A particle in a floor plan of 14 rectangles

· A · · ·
· B C · ·
D E F G H
I J K L ·
· M N · ·

The columns are 3, 1, 2, 2 and 2 wide, and the rows, from the top, 2, 3, 2, 1 and 3 high. Bound the lowest eigenvalue λ of the continuum −∇² in the lettered region, with ψ = 0 on its walls. Which shared edges matter most to the lower bound?

Bounds are rounded outwards (lower ones down, upper ones up). Gaps and losses come from the printed bounds.

Enlarging the region lowers λ, so the enclosing 10×11 box gives λ ≥ π²(1/100 + 1/121) ≥ 0.1802. Rounding it into a disc of the same area 48 also lowers it (Faber–Krahn), so λ ≥ 2.4048²π/48 ≥ 0.3785. Along a wall-to-wall chord of length ℓ, the kinetic energy is at least π²/ℓ² per unit probability. Summed over the axis-parallel chords through a point, 1/ℓ² is 1/121 + 1/100 = 221/12100 in E; 1/100 + 1/81 = 181/8100 in F; 1/121 + 1/64 = 185/7744 in J; 1/81 + 1/64 = 145/5184 in K; 1/121 + 1/9 = 130/1089 in B and M; 1/100 + 1/9 = 109/900 in D and G; and no less in A, C, H, I, L and N. So λ ≥ 221π²/12100 ≥ 0.1802.

The inscribed 3×9 rectangle BCEFJKMN gives λ ≤ 10π²/81 ≤ 1.219. A better trial state mixes the normalized ground states of two rectangles, each extended by zero: u₁ on BCEFJKMN (3×9, level 1.219) and u₂ on DEFGIJKL (8×3, level 1.251). Where they overlap, (∫uᵢuⱼ, ∫∇uᵢ·∇uⱼ) is (0.529, 0.147) for u₁u₂. These are rounded to the safe side, and ψ = 10u₁ + 9u₂ has ∫ψ² ≥ 276.22 and ∫|∇ψ|² ≤ 249.691, so λ ≤ 0.9040.

Hersch's method gives each shared edge its own number p, and adds p∫ψ² over that edge to the energy on one side and −p∫ψ² on the other, which changes nothing in total. Each rectangle then separates into intervals with these Robin coefficients at their ends (∞ at walls), and λ is at least the lowest rectangle's level. The table gives each interval's two coefficients and its ground state, with rounded constants and coordinates measured within the rectangle, and adds up the exact levels, each rounded down.

rectangle | x ends: ground state | y ends: ground state | level ≥
A | (∞, ∞): sin(πx) | (−3.03, ∞): sinh(3.03(2−y)) | 9.869 − 9.181 = 0.688
B | (∞, −0.5): sin(1.17x) | (−0.83, 3.03): sinh(0.823(3−y) + 0.28) | 1.358 − 0.678 = 0.680
C | (0.5, ∞): sin(1.01(2−x)) | (−0.63, ∞): sinh(0.596(3−y)) | 1.028 − 0.355 = 0.673
D | (∞, −0.63): sinh(0.596x) | (0.51, ∞): sin(1.02(2−y)) | −0.355 + 1.035 = 0.680
E | (0.63, −0.2): cos(0.515x − 0.89) | (0.24, 0.83): cos(0.638y − 0.36) | 0.265 + 0.406 = 0.671
F | (0.2, 0.65): cos(0.584x − 0.33) | (0.19, 0.63): cos(0.575y − 0.32) | 0.341 + 0.330 = 0.671
G | (−0.65, 1.35): sinh(0.608(2−x) + 0.49) | (0.54, ∞): sin(1.03(2−y)) | −0.370 + 1.055 = 0.685
H | (−1.35, ∞): sinh(1.34(2−x)) | (∞, ∞): sin(πy/2) | −1.789 + 2.467 = 0.678
I | (∞, −0.82): sinh(0.807x) | (∞, −0.51): sin(1.15y) | −0.652 + 1.333 = 0.681
J | (0.82, −0.22): cos(0.590x − 0.95) | (0.83, −0.24): cos(0.570y − 0.97) | 0.348 + 0.325 = 0.673
K | (0.22, 0.84): cos(0.631x − 0.34) | (0.63, −0.19): cos(0.528y − 0.87) | 0.398 + 0.278 = 0.676
L | (−0.84, ∞): sinh(0.765(2−x)) | (∞, −0.54): sin(1.12y) | −0.585 + 1.259 = 0.674
M | (∞, −0.5): sin(1.17x) | (∞, −0.83): sinh(0.818y) | 1.358 − 0.669 = 0.689
N | (0.5, ∞): sin(1.01(2−x)) | (∞, −0.63): sinh(0.596y) | 1.028 − 0.355 = 0.673

Hence λ ≥ 0.671, set by E and F. Subdividing tightens this. Each row below uses the optimal p on its grid for the lower bound, and Rayleigh–Ritz with piecewise biquadratic functions for the upper one. Graded parts grow as 1:3:5:… from both ends.

parts per side | numbers p | functions | lower | upper | gap/upper | time
1 | 18 | 37 | 0.675 | 0.760 | 11% | 8 ms
2 equal | 92 | 185 | 0.699 | 0.749 | 6.7% | 20 ms
4 equal | 408 | 817 | 0.720 | 0.744 | 3.2% | 50 ms
8 equal | 1712 | 3425 | 0.731 | 0.743 | 1.6% | 0.2 s
8 graded | 1712 | 3425 | 0.7360 | 0.7413 | 0.71% | 0.2 s
16 graded | 7008 | 14017 | 0.7395 | 0.7411 | 0.22% | 0.9 s

The certificate's 0.671 closes 81% of the gap between Faber–Krahn's 0.3785 and the upper bound 0.7411.

The undivided rectangles give 0.6751 with optimal p. Here one edge at a time is held at p = 0, a plain Neumann cut, and the others are re-optimized.

edge | size of its best p | λ ≥ | loss
F–G | 0.66 | 0.5820 | 0.0931
C–F | 0.63 | 0.5848 | 0.0903
D–E | 0.63 | 0.5986 | 0.0765
K–N | 0.63 | 0.5993 | 0.0758
B–E | 0.83 | 0.6378 | 0.0373
K–L | 0.84 | 0.6390 | 0.0361
B–C | 0.50 | 0.6462 | 0.0289
J–M or I–J | 0.83 | 0.6468 | 0.0283
G–L | 0.54 | 0.6485 | 0.0266
D–I | 0.51 | 0.6498 | 0.0253
M–N | 0.51 | 0.6500 | 0.0251
E–F | 0.20 | 0.6516 | 0.0235
F–K | 0.20 | 0.6525 | 0.0226
G–H | 1.35 | 0.6633 | 0.0118

No other edge costs more than the last row. The largest p, 3.03 at A–B, isn't the most needed: its two rectangles hold 1.6% of the best trial state, and those of F–G hold 41%.